The ground-state spin of spins 1/2 on a pair of 7-rings joined by one bond

All 14 sites have spin s = 1/2. H = Σ J Sᵢ·Sⱼ over 15 bonds:
J = 2 on 1–8, 2–3, 4–5, 6–7, 9–10, 11–12, 13–14
J = 1 on 1–2, 1–7, 3–4, 5–6, 8–9, 8–14, 10–11, 12–13
Without diagonalizing, which total spin from 0 to 7 has the least energy E(S)? M is the total Sᶻ.

Bounds are rounded outwards (lower ones down, upper ones up). Differences and the percentage come from the printed bounds.

Lieb–Mattis fails on the loop 1–2–3–4–5–6–7–1, with its 7 antiferromagnetic bonds. A best collinear state turns 2, 4, 6, 8, 9, 11, 13 down and frustrates 1–7, 8–9, for an energy −5.5 + 2×0.5 = −4.5 and |M| = 0.

S(A) sums the spins on the sites A, and a ⊗ b → c gives the sizes of two spins and of their sum. In a coupled state Sᵢ acts as gᵢS(A) (projection theorem), with g = 1 at first. Joining A to B adds the energy K times the product S(A)·S(B), where K = Σ J gᵢgⱼ over the bonds between them:
  S₁₁ with S₁₂, 1/2 ⊗ 1/2 → 0: product (0 − 0.75 − 0.75)/2 = −0.75, K = 2, energy −1.5.
  S₄ with S₅, 1/2 ⊗ 1/2 → 0: product (0 − 0.75 − 0.75)/2 = −0.75, K = 2, energy −1.5.
  S₁ with S₈, 1/2 ⊗ 1/2 → 0: product (0 − 0.75 − 0.75)/2 = −0.75, K = 2, energy −1.5.
  S₆ with S₇, 1/2 ⊗ 1/2 → 0: product (0 − 0.75 − 0.75)/2 = −0.75, K = 2, energy −1.5.
  S₉ with S₁₀, 1/2 ⊗ 1/2 → 0: product (0 − 0.75 − 0.75)/2 = −0.75, K = 2, energy −1.5.
  S₁₃ with S₁₄, 1/2 ⊗ 1/2 → 0: product (0 − 0.75 − 0.75)/2 = −0.75, K = 2, energy −1.5.
  S₂ with S₃, 1/2 ⊗ 1/2 → 0: product (0 − 0.75 − 0.75)/2 = −0.75, K = 2, energy −1.5.
So min E ≤ −7×1.5 = −10.5, with S = 0. A matrix-product state certifies E(0) ≤ −10.918. Any sector with a lower bound above that is out.

Split H − (16/7)M into solvable pieces, whose minima add up to a lower bound. M′ is a piece's own M:
  (4/7) S₁·S₂ − (4/7)M′ is least at 1/2 ⊗ 1/2 → 0: (4/7)×(−3/4) − (4/7)×0 = −3/7; likewise S₁·S₇, S₈·S₉ and S₈·S₁₄
  (8/7) S₁·S₈ − (8/7)M′ is least at 1/2 ⊗ 1/2 → 0: (8/7)×(−3/4) − (8/7)×0 = −6/7
  (12/7) S₂·S₃ − (12/7)M′ is least at 1/2 ⊗ 1/2 → 0: (12/7)×(−3/4) − (12/7)×0 = −9/7; likewise S₆·S₇, S₉·S₁₀ and S₁₃·S₁₄
  (4/7) S₃·S₄ − (4/7)M′ is least at 1/2 ⊗ 1/2 → 0: (4/7)×(−3/4) − (4/7)×0 = −3/7; likewise S₅·S₆, S₁₀·S₁₁ and S₁₂·S₁₃
  (12/7) S₄·S₅ − (12/7)M′ is least at 1/2 ⊗ 1/2 → 0: (12/7)×(−3/4) − (12/7)×0 = −9/7; likewise S₁₁·S₁₂
  (3/7) S₁·S(2,7,8) is least at 1/2 ⊗ 3/2 → 1: (3/7)×(−5/4) = −15/28; likewise S₈·S(1,9,14)
  (2/7) S₃·S(2,4) is least at 1/2 ⊗ 1 → 1/2: (2/7)×(−1) = −2/7; likewise S₆·S(5,7), S₁₀·S(9,11) and S₁₃·S(12,14)
  (1/7) S₄·S(3,5) is least at 1/2 ⊗ 1 → 1/2: (1/7)×(−1) = −1/7; likewise S₅·S(4,6), S₁₁·S(10,12) and S₁₂·S(11,13)
Bonds in several pieces get their full J: 4/7 + 3/7 = 1 on 1–2; 8/7 + 2×3/7 = 2 on 1–8; 12/7 + 2/7 = 2 on 2–3; 4/7 + 2/7 + 1/7 = 1 on 3–4; 12/7 + 2×1/7 = 2 on 4–5 (and bonds equivalent by symmetry). The pieces' fields total 8/7 + 2×4/7 = 16/7 on 1, 8; 12/7 + 4/7 = 16/7 on 2…7, 9…14. The sum is −4×3/7 − 6/7 − 4×9/7 − 4×3/7 − 2×9/7 − 2×15/28 − 4×2/7 − 4×1/7 = −207/14, so at M = S, E(S) ≥ −207/14 + (16/7)S. That reaches −10.918 at S ≈ 1.69, and excludes S ≥ 2.

A moment bound minimizes ⟨H⟩ requiring only ⟨O†O⟩ ≥ 0 for spin polynomials O of a given degree (at degree 3, scalars and vectors on connected sites), and that S² acts as S(S+1) in the moments used. Optimality adds two facts about a sector's lowest state: ⟨[H, Sᵢ·Sⱼ×Sₖ]⟩ = 0, and ⟨[O, [H, O]]⟩ ≥ 0 for O = Σ c Sᵢ·Sⱼ. Certified bounds on E(S) (costs are for S = 0), with a dash where one wasn't run:
S | multiplets | degree 1 (22 moments, <0.1 s) ≥ | degree 2 (496, 0.7 s) ≥ | + optimality (496, 0.8 s) ≥ | + degree 3 (726, 1 s) ≥ | trial ≤
0 | 429 | −15.184 | −10.922 | −10.920 | −10.919 | −10.918
1 | 1001 | −14.761 | −9.838 | −9.742 | −9.602 | −9.536
2 | 1001 | −13.915 | −8.372 | – | – | –
The spins not listed are already excluded.

Degree 1 removes none; degree 2 removes S = 1. E(0) is enclosed to 0.001 (0.0092% of 10.918). So the ground state has S = 0, as the collinear state suggests. The lowest level of another spin lies between −9.602 + 10.918 = 1.316 and −9.536 + 10.919 = 1.383 higher.

Uncertified, symmetrized ⟨Sᵢ·Sⱼ⟩ at S = 0 in the last relaxation (trial state in brackets), for one bond of each symmetry class: −0.11 (−0.11) on 1–2, −0.69 (−0.69) on 1–8, −0.72 (−0.72) on 2–3, −0.11 (−0.11) on 3–4, −0.72 (−0.72) on 4–5.